Order of two Bloch levels at Γ in an orthorhombic lattice with space group Pbca

A particle in the infinite continuum has H = −∇² + V, with

V = 1.5 C₁ + C₂ + 0.6 C₃
C₁ = cos x cos y cos z
C₂ = sin x sin 2z
C₃ = sin 2y sin z

The coordinates are the phases bᵢ·r of the cell's reciprocal basis, so ∇² = ∂x² + 1.5∂y² + 0.5∂z², with energies in units of ħ²b₁²/2m. Reciprocal vectors G = (h, j, l) have integer entries, and |G|² = h² + 1.5j² + 0.5l².

At Bloch vector k = (0, 0, 0), sector A is even under (x, y, z) → (−x + π, y + π, z), and odd under (−x + π, −y, z + π) and (x + π, y, −z + π). Sector B is even under (−x + π, y + π, z), and odd under (x + π, −y + π, −z) and (−x + π, −y, z + π). Bound their lowest levels, E_A and E_B, and Δ = E_B − E_A.

Bounds are rounded outwards (lower ones down, upper ones up). Percentages, and bounds on Δ for this V, come from the printed numbers.

Term by term V ≥ −(1.5×1 + 1×1 + 0.6×1) = −3.1, and subdividing the cell proves V ≥ v = −1.74.

Sector A has symmetrized waves of kinetic energy 0.5, 1.5, 2.5, …, of which twelve are needed.

function | kinetic energy t | mean square
f₁ = cos z | 0.5 | 1/2
f₂ = sin x sin z | 1.5 | 1/4
f₃ = cos x cos y | 2.5 | 1/4
f₄ = cos x sin y sin z | 3 | 1/8
f₅ = cos 2x cos z | 4.5 | 1/4
f₆ = cos x cos y cos 2z | 4.5 | 1/8
f₇ = sin x sin 3z | 5.5 | 1/4
f₈ = cos 2y cos z | 6.5 | 1/4
f₉ = sin 2x cos y sin 2z | 7.5 | 1/8
f₁₀ = sin 2y sin 2z | 8 | 1/4
f₁₁ = cos 2x cos 2y cos z | 10.5 | 1/8
f₁₂ = cos x sin 3y sin z | 15 | 1/8

C₁f₁ = (1/2) f₃ + (1/2) f₆
C₂f₁ = (1/2) f₂ + (1/2) f₇
C₃f₁ = (1/2) f₁₀
Vf₁ = 0.5 f₂ + 0.75 f₃ + 0.75 f₆ + 0.5 f₇ + 0.3 f₁₀
C₁f₃ = (1/4) f₁ + (1/4) f₅ + (1/4) f₈ + (1/4) f₁₁
C₂f₃ = (1/2) f₉
C₃f₃ = (1/2) f₄ + (1/2) f₁₂
Vf₃ = 0.375 f₁ + 0.3 f₄ + 0.375 f₅ + 0.375 f₈ + 0.5 f₉ + 0.375 f₁₁ + 0.3 f₁₂

So f₁ has energy θ = 0.5, and squared couplings (after normalization) w₂ = 0.5²/2 = 0.125, w₃ = 0.75²/2 = 0.28125, w₆ = 0.75²/4 = 0.140625, w₇ = 0.5²/2 = 0.125 and w₁₀ = 0.3²/2 = 0.045. Orthogonal to f₁ and f₃, H ≥ t + v ≥ 1.5 − 1.74 = −0.24. So E = −0.412 is a lower bound if the Schur complement of H − E on f₁ and f₃ is nonnegative. Each other function lowers that by at most the product of its couplings over t + v − E, which leaves 1/2 × [[a, b], [b, c]], with
a = 0.912 − 0.125/0.172 − 0.140625/3.172 − 0.125/4.172 − 0.045/6.672 ≥ 0.1042
c = 1.456 − 0.0225/1.672 − 0.0703125/3.172 − 0.0703125/5.172 − 0.0625/6.172 − (9/256)/9.172 − 0.0225/13.672 ≥ 1.3911
b = 0.375
As a > 0 and ac ≥ b², E_A ≥ −0.412. From above, f₁ + u f₃ has energy (0.5 + 0.75 u + 1.25 u²)/(1 + 0.5 u²), and u = −0.35 gives E_A ≤ 0.369.

Sector B starts at t = 0.5, 1.5, 3, …, of which twelve are needed.

function | t | mean square
g₁ = sin z | 0.5 | 1/2
g₂ = sin x cos z | 1.5 | 1/4
g₃ = cos 2x sin z | 4.5 | 1/4
g₄ = cos x cos y sin 2z | 4.5 | 1/8
g₅ = sin 3z | 4.5 | 1/2
g₆ = sin 2x cos y | 5.5 | 1/4
g₇ = sin x cos 3z | 5.5 | 1/4
g₈ = sin 2y | 6 | 1/2
g₉ = sin 2x cos y cos 2z | 7.5 | 1/8
g₁₀ = sin 2y cos 2z | 8 | 1/4
g₁₁ = cos 2x sin 3z | 8.5 | 1/4
g₁₂ = sin x sin 2y sin 2z | 9 | 1/8

C₁g₁ = (1/2) g₄
C₂g₁ = (1/2) g₂ − (1/2) g₇
C₃g₁ = (1/2) g₈ − (1/2) g₁₀
Vg₁ = 0.5 g₂ + 0.75 g₄ − 0.5 g₇ + 0.3 g₈ − 0.3 g₁₀
C₁g₂ = (1/4) g₆ + (1/4) g₉
C₂g₂ = (1/4) g₁ − (1/4) g₃ + (1/4) g₅ − (1/4) g₁₁
C₃g₂ = (1/2) g₁₂
Vg₂ = 0.25 g₁ − 0.25 g₃ + 0.25 g₅ + 0.375 g₆ + 0.375 g₉ − 0.25 g₁₁ + 0.3 g₁₂

Here θ = 0.5, and w₂ = 0.5²/2 = 0.125, w₄ = 0.75²/4 = 0.140625, w₇ = 0.5²/2 = 0.125, w₈ = 0.3² = 0.09 and w₁₀ = 0.3²/2 = 0.045. Keeping g₁ and g₂, with E = 0.263 below 3 − 1.74:
a = 0.237 − 0.140625/2.497 − 0.125/3.497 − 0.09/3.997 − 0.045/5.997 ≥ 0.1149
c = 0.6185 − 0.09375/2.497 − 0.0703125/3.497 − (9/256)/5.497 − 0.03125/6.497 − 0.0225/6.997 ≥ 0.5464
b = 0.25
As a > 0 and ac ≥ b², E_B ≥ 0.263. From above, g₁ + u g₂ has energy (0.5 + 0.5 u + 0.75 u²)/(1 + 0.5 u²), and u = −0.45 gives E_B ≤ 0.388.

So far −0.106 ≤ Δ ≤ 0.8, which leaves the order open. Now let P project on a sector's n functions of least kinetic energy, listed above or not. Ritz's upper bound ignores the rest. Schur's lower bound keeps the couplings to them, but lowers V to −1.74 among them. Aronszajn's lowers W = V + 1.74 ≥ 0 to WP(PWP)⁻¹PW, and also bounds the second level, which Temple's inequality needs.

sector | n | Ritz (upper) | Schur | Aronszajn | Temple | (upper − best lower)/splitting | time
A | 1 | 0.50 | −0.44 | −0.34 | no bound | 868% | 4 ms
A | 3 | 0.272 | 0.172 | 0.180 | −0.068 | 95% | 4 ms
A | 7 | 0.242 | 0.193 | 0.196 | 0.070 | 48% | 5 ms
A | 16 | 0.2076 | 0.2061 | 0.2061 | 0.1968 | 1.5% | 6 ms
A | 39 | 0.206422 | 0.206358 | 0.206359 | 0.205612 | 0.065% | 11 ms
A | 88 | 0.20636510 | 0.20636411 | 0.20636412 | 0.20634418 | 0.0010% | 23 ms
B | 1 | 0.50 | −0.40 | −0.33 | −17.46 | 858% | 4 ms
B | 3 | 0.39 | 0.26 | 0.27 | −0.02 | 124% | 4 ms
B | 8 | 0.326 | 0.295 | 0.296 | 0.206 | 31% | 5 ms
B | 18 | 0.30364 | 0.30308 | 0.30310 | 0.29832 | 0.56% | 6 ms
B | 41 | 0.303194 | 0.303152 | 0.303152 | 0.302559 | 0.043% | 10 ms
B | 96 | 0.30315602 | 0.30315575 | 0.30315575 | 0.30314969 | 0.00028% | 26 ms

Hence 0.09679065 ≤ Δ ≤ 0.09679190, and A is lower. Among all the levels at this k (uncertified), E_A is band 2 and E_B is band 3.

First-order perturbation theory gives Δ = 0, missing the splitting. Second order gives 0.5 − 0.125/1 − 0.28125/2 − 0.140625/4 − 0.125/5 − 0.045/7.5 ≈ 0.1682 for A, which is provably too low, by about 39% of |Δ|. For B it gives 0.5 − 0.125/1 − 0.140625/4 − 0.125/5 − 0.09/5.5 − 0.045/7.5 ≈ 0.2925, which is provably too low, by about 11% of |Δ|.

By Hellmann–Feynman, ⟨C⟩ is a level's slope in that term's amplitude. Every term has mean 0 in f₁ and g₁. The means in the converged states are uncertified, and the last column is proved.

term | mean in state A | in state B | Δ without the term
C₁ | −0.19 | −0.05 | [−0.0130, −0.0129]
C₂ | −0.23 | −0.26 | [0.118, 0.119]
C₃ | −0.03 | −0.07 | [0.109, 0.110]

Removing C₁ reverses the order.